Spin conditions in density-matrix bounds: H₂NAsH with As–N at 2.7 Å, (7e, 6o)

The model geometry is C1, with these bond lengths in Å: As–N 1.83; N–H1 1.01; N–H2 1.01; As–H3 1.53. Angles: H1–N–As 121°, H2–N–As 118°, H3–As–N 93°. Dihedrals: H1–N–As–H3 21°, H2–N–As–H3 169°. From there As–N is set to 2.7 Å, the pieces moving rigidly. H is the Coulomb Hamiltonian of 7 electrons in the 6 natural orbitals of a doublet CASSCF/cc-pVDZ solution, with 18 inner orbitals kept full. This finite model is defined by its integrals in double precision, and its lower bounds say nothing about the continuum.

Orbitals (main atomic weights):
1: on N; N 2p 44%, N 2s 40%
2: σ(N–H2); N 2p 65%, H2 1s 31%
3: σ(As–N); N 2p 56%, As 4p 43%
4: As 4p
5: σ*(As–N); As 4p 55%, N 2p 41%
6: σ*(N–H2); H2 1s 58%, N 2p 27%

The determinant Φ with occupations |222100⟩ and unpaired spins up lies at −2290.2054 hartree. E is H's lowest doublet eigenvalue, in millihartree (mEh) from there, and −E will be called the correlation energy. How much does each way of imposing the spin tighten the lower bound, and can the bounds order the doublet and the quartet of this H?

Energy bounds are rounded outwards (lower ones down, upper ones up). The gaps and percentages that follow come from the printed numbers.

⟨H⟩ is linear in the one- and two-electron density matrices (the moments), so its minimum under conditions that every state obeys is a lower bound, here certified in interval arithmetic. The minimizing moments are called the optimum. With annihilators a, occupations n = a†a and their total N, ⟨B†B⟩ ≥ 0 for any linear combination B of monomials aa (D), a†a† (Q) or a†a (G). For aaa (T1) or a†aa (T2), the three-electron terms cancel in ⟨B†B + BB†⟩ ≥ 0. T2′ is ⟨B†B + CC†⟩ ≥ 0, where C is of type a†aa and B adds single annihilators to it.

Full CI (210 doublet functions) gives a state Ψ with the leading weights |222100⟩ 0.764, |220120⟩ 0.155, |221110⟩ 0.046, |220210⟩ 0.0098, |202102⟩ 0.0060, |121210⟩ 0.0037 and occupations 1.991, 1.976, 1.605, 1.016, 0.390, 0.021. Ψ proves E ≤ −104.880 and is numerically exact, so a lower bound's gap to that is its own slack. The lowest quartet (led by |221110⟩ 0.900, |122110⟩ 0.043) is at most −81.984 and the lowest sextet (led by |211111⟩ 0.758, |121111⟩ 0.233) is at most 543.4.

With only ⟨X(N − 7)⟩ = 0, for X = 1 or a†a, every spin is admitted. ⟨X(S_z − 1/2)⟩ = 0 admits every S ≥ 1/2. ⟨S²⟩ = 3/4 can also be put on spin-averaged moments. One can also fix ⟨S²⟩ together with any S_z of the doublet. In the top component, S_z = 1/2, which is Ψ's and has 4 ↑ and 3 ↓ electrons, ⟨S₋S₊⟩ = 3/4 − 1/2×3/2 = 0, so ⟨XS₊⟩ = 0 as well.

Lower bounds on E, with gaps over the correlation energy (– was not run):
imposed | moments | DQG | DQG+T1 | DQG+T1+T2′ | seconds | ⟨S²⟩ at DQG
no spin | 372 | −112.06 (6.8%) | −107.15 (2.2%) | −105.234 (0.34%) | 0.2/0.3/2.0 | 0.86
S², averaged | 372 | −112.00 (6.8%) | −107.09 (2.1%) | −105.234 (0.34%) | 0.1/0.3/1.9 | 0.75
S_z = 1/2 alone | 948 | −108.82 (3.8%) | −106.039 (1.1%) | – | 1.0/1.6 | 0.78
S², S_z = 1/2, S₊ | 948 | −108.64 (3.6%) | −105.981 (1.0%) | −104.970 (0.086%) | 0.9/1.6/11 | 0.75

The top component closes 47% of the averaged DQG gap.

With S_z = 1/2 alone, the DQG optimum breaks ⟨XS₊⟩ = 0 for X = a†₄↓a₄↑.
term of XS₊ | Ψ | that optimum
a†₁↑a†₄↓a₄↑a₁↓ | 0.000 | 0.000
a†₂↑a†₄↓a₄↑a₂↓ | 0.000 | 0.000
a†₃↑a†₄↓a₄↑a₃↓ | −0.017 | −0.012
n₄↓ − n₄↑n₄↓ | 0.032 | 0.037
a†₄↓a†₅↑a₅↓a₄↑ | −0.014 | −0.008
a†₄↓a†₆↑a₆↓a₄↑ | 0.000 | −0.001
sum | 0.001 (0 before rounding) | 0.016

Even in the top component, the DQG optimum violates T1, for example on orbitals 1 [on N], 2 [σ(N–H2)] and 6 [σ*(N–H2)]. Take B₁ = a₆↓a₁↓a₁↑ and B₂ = a₆↓a₂↓a₂↑ (braces are anticommutators).
rounded mean of | Ψ | DQG
{B₁†, B₁} = n₁↑n₁↓n₆↓ + (1−n₁↑)(1−n₁↓)(1−n₆↓) = 1 − n₁↑ − n₁↓ − n₆↓ + n₁↑n₁↓ + n₁↑n₆↓ + n₁↓n₆↓ | 0.0093 | 0.0092
{B₂†, B₂} = n₂↑n₂↓n₆↓ + (1−n₂↑)(1−n₂↓)(1−n₆↓) | 0.0007 | 0.0000
{B₁†, B₂} = [n₆↓ + (1−n₆↓)]a†₁↑a†₁↓a₂↓a₂↑ = a†₁↑a†₁↓a₂↓a₂↑ | 0.0014 | 0.0030
In the last column B₂ has a mean square of about zero, which by Cauchy–Schwarz leaves no room for such a cross term. For B = B₁ − 2B₂, ⟨B†B + BB†⟩ = 0.0092 + 4×0.0000 − 4×0.0030 = −0.0028, against 0.0065 in Ψ. Alone, this 2×2 block gives E ≥ −108.60, closing 1.1% of the gap.

There too, the DQG optimum violates T2, for example on orbitals 3 [σ(As–N)] and 6 [σ*(N–H2)]. For B = a†₆↑a₆↓a₃↑, {B†, B} = n₃↑(1−n₆↑)n₆↓ + (1−n₃↑)n₆↑(1−n₆↓) = n₆↑ − n₃↑n₆↑ + n₃↑n₆↓ − n₆↑n₆↓ has the mean 0.0014 in Ψ, but −0.0013 in that optimum. Alone, this inequality gains next to nothing.

With averaged moments, the DQG optimum violates T1, for example on orbitals 3 [σ(As–N)], 4 [As 4p] and 5 [σ*(As–N)]. Take B₁ = a₅↓a₅↑a₄↑ and B₂ = a₅↑a₄↓a₃↑.
rounded mean of | averaged Ψ | DQG
{B₁†, B₁} = n₄↑n₅↑n₅↓ + (1−n₄↑)(1−n₅↑)(1−n₅↓) = 1 − n₄↑ − n₅↑ − n₅↓ + n₄↑n₅↑ + n₄↑n₅↓ + n₅↑n₅↓ | 0.466 | 0.466
{B₂†, B₂} = n₃↑n₄↓n₅↑ + (1−n₃↑)(1−n₄↓)(1−n₅↑) | 0.032 | 0.019
{B₁†, B₂} = −[n₅↑ + (1−n₅↑)]a†₄↑a†₅↓a₄↓a₃↑ = −a†₄↑a†₅↓a₄↓a₃↑ | 0.112 | 0.127
In the last column the cross term's size exceeds the Cauchy–Schwarz limit √(0.466×0.019) = 0.094. For B = B₁ − 3B₂, ⟨B†B + BB†⟩ = 0.466 + 9×0.019 − 6×0.127 = −0.125, against 0.082 in the averaged Ψ.

The quartet is bounded with averaged moments and ⟨S²⟩ = 15/4. With the top component's bounds and the two trial energies, that encloses its height above the doublet.
conditions | quartet ≥ | at least | at most
DQG | −85.90 | −85.90 − (−104.880) = 18.980 | −81.984 − (−108.64) = 26.656
DQG+T1 | −82.627 | −82.627 − (−104.880) = 22.253 | −81.984 − (−105.981) = 23.997
DQG+T1+T2′ | −82.023 | −82.023 − (−104.880) = 22.857 | −81.984 − (−104.970) = 22.986
DQG proves that the doublet is the lower of the two in these orbitals, and the last rung pins the splitting to a width of 0.129, or 0.56% of the trial energies' difference.